Barta bounds for the 2pπ level of KF²⁷⁺ at R = 0.4

An electron in ℝ³ has H = −½Δ − 19/r_A − 9/r_B in atomic units, with A and B fixed 0.4 apart. With ξ = (r_A+r_B)/0.4 and η = (r_B−r_A)/0.4, 2pπ is ρe^(iφ)f(ξ)g(η), in cylindrical ρ and φ, where f has no node and g has no node. We enclose its energy E without any integral.

Bounds are rounded outwards (lower ones down, upper ones up). Gaps come from the printed bounds.

The atomic ψ = ρe^(iφ)exp(−(19/2)r_A) has Hψ/ψ = −361/8 − 9/r_B, which has no floor. With both cusps, ρe^(iφ)exp(−(19/2)r_A − (9/2)r_B) has Hψ/ψ = −221/4 − (171/4)cos θ, where AB subtends θ at the electron, so −98 ≤ E ≤ −25/2.

For E = −(25/2)p², 2r_Ar_B(H−E) acts on fg as the sum of
X = −(ξ²−1)∂² − 4ξ∂ + p²(ξ²−1) − 11.2ξ and Y = −(1−η²)∂² + 4η∂ + p²(1−η²) − 4η.
X's lowest eigenvalue α and Y's lowest β grow with p and cancel at 2pπ, so α + β ≥ 0 at some p proves E ≥ −(25/2)p². By Barta's inequality they lie within the ranges of Xf/f and Yg/g for positive trial functions.

From below, take p = 2.315, t = (ξ−1)/(ξ+1) in [0,1), and f = (ξ+1)^(0.42) e^(−2.315ξ)h(t). Then Xf/f has the term (4.63×2.42 − 11.2)ξ ≥ 0.0046, and the rest is −2.7846 − 0.5964t − [t(1−t)²h″ + (2 − 10.42t − 0.84t²)h′]/h. Put h = exp(∫v dt) with v = 0.06. That makes the rest
−2.9046 + 0.0252t + 0.0576t² − 0.0036t³,
which runs from −2.9046 at t = 0 to −2.8254 at 1. Adding the ξ term's 0.0046, α ≥ −2.900.
Put g = exp(∫v dη) with v = 1.26 + 0.74η − 0.26η². Then Yg/g = 5.3592 − 4η − 5.3592η² − (1−η²)(2.3276 + 1.3448η − 0.1076η² − 0.3848η³ + 0.0676η⁴) + 4η(1.26 + 0.74η − 0.26η²)
= 3.0316 − 0.3048η + 0.0360η² + 0.6896η³ − 0.1752η⁴ − 0.3848η⁵ + 0.0676η⁶,
whose turning and end values are 2.9600 at η = −1, 3.1149 at −0.41, 2.9508 at 0.44, 2.9853 at 0.85 and 2.9600 at 1. So β ≥ 2.950, α + β ≥ 0.05, and E ≥ −(25/2)(2.315)² ≥ −67.00. Here and below, coefficients are shown rounded, but each step and value uses the exact ones.

From above, take p = 2.301, and f = (ξ+1)^(0.433) e^(−2.301ξ)h(t). Then Xf/f has the term (4.602×2.433 − 11.2)ξ ≤ −0.003334, and the rest is −2.8587 − 0.6205t − [t(1−t)²h″ + (2 − 10.338t − 0.866t²)h′]/h. Put h = exp(∫v dt) with v = 0.056. That makes the rest
−2.9707 − 0.0447t + 0.0548t² − 0.0031t³,
whose turning and end values are −2.9707 at t = 0, −2.9800 at 0.42 and −2.9637 at 1. Adding the ξ term's −0.003334, α ≤ −2.967.
Put g = exp(∫v dη) with v = 1.304 + 0.638η − 0.217η². Then Yg/g = 5.2946 − 4η − 5.2946η² − (1−η²)(2.3384 + 1.2299η − 0.1589η² − 0.2769η³ + 0.0471η⁴) + 4η(1.304 + 0.638η − 0.217η²)
= 2.9562 − 0.0139η − 0.2453η² + 0.6388η³ − 0.2060η⁴ − 0.2769η⁵ + 0.0471η⁶,
whose turning and end values are 2.2040 at η = −1, 2.9564 at −0.03, 2.9442 at 0.37, 2.9551 at 0.72 and 2.9000 at 1. So β ≤ 2.957, α + β ≤ −0.01, and E ≤ −(25/2)(2.301)² ≤ −66.18.

At p = 2.315, α's floor −2.900 becomes −3.38 without the coefficient 0.06. At p = 2.315, β's floor 2.950 becomes −2.08 without the coefficient 1.26, 0.00 without the coefficient 0.74 and 1.92 without the coefficient −0.26. Without (ξ+1)^(0.42), Xf/f would fall like −1.94ξ and give no bound.

Tuning p and the polynomials in the two exponents, of the listed degrees in t and η, gives these bounds on E. It starts from a fit to the finite-difference results below. The slack is how far the floors lie under α and β at the true p.
degrees | lower | upper | gap/(−E) | slack under α, β | time
0, 0 | −161 | −48 | 170% | 0.5, 7 | 4 ms
0, 1 | −98.1 | −63.9 | 51% | 0.5, 3 | 50 ms
1, 2 | −68.1 | −65.8 | 3.5% | 0.0006, 0.3 | 0.1 s
1, 3 | −66.62 | −66.29 | 0.50% | 0.0006, 0.03 | 0.2 s
2, 4 | −66.434 | −66.404 | 0.045% | 2×10⁻⁵, 0.001 | 0.2 s
3, 6 | −66.4282 | −66.4237 | 0.0068% | <10⁻⁶, 0.0004 | 0.2 s
4, 8 | −66.42616 | −66.42576 | 0.00060% | <10⁻⁶, 4×10⁻⁵ | 0.3 s

Finite differences, uncertified, give E ≈ −66.4259 and α = −β ≈ −2.954. At degree 3, the best Yg/g touches its floor at −1.00 (weight 0.03), 0.42 (weight 0.77) and 1.00 (weight 0.20), the weights being the Lagrange multipliers of the search for the highest floor. As a distribution these have ⟨η⟩ = 0.49 and ⟨η²⟩ = 0.37, against the true 0.48 and 0.35.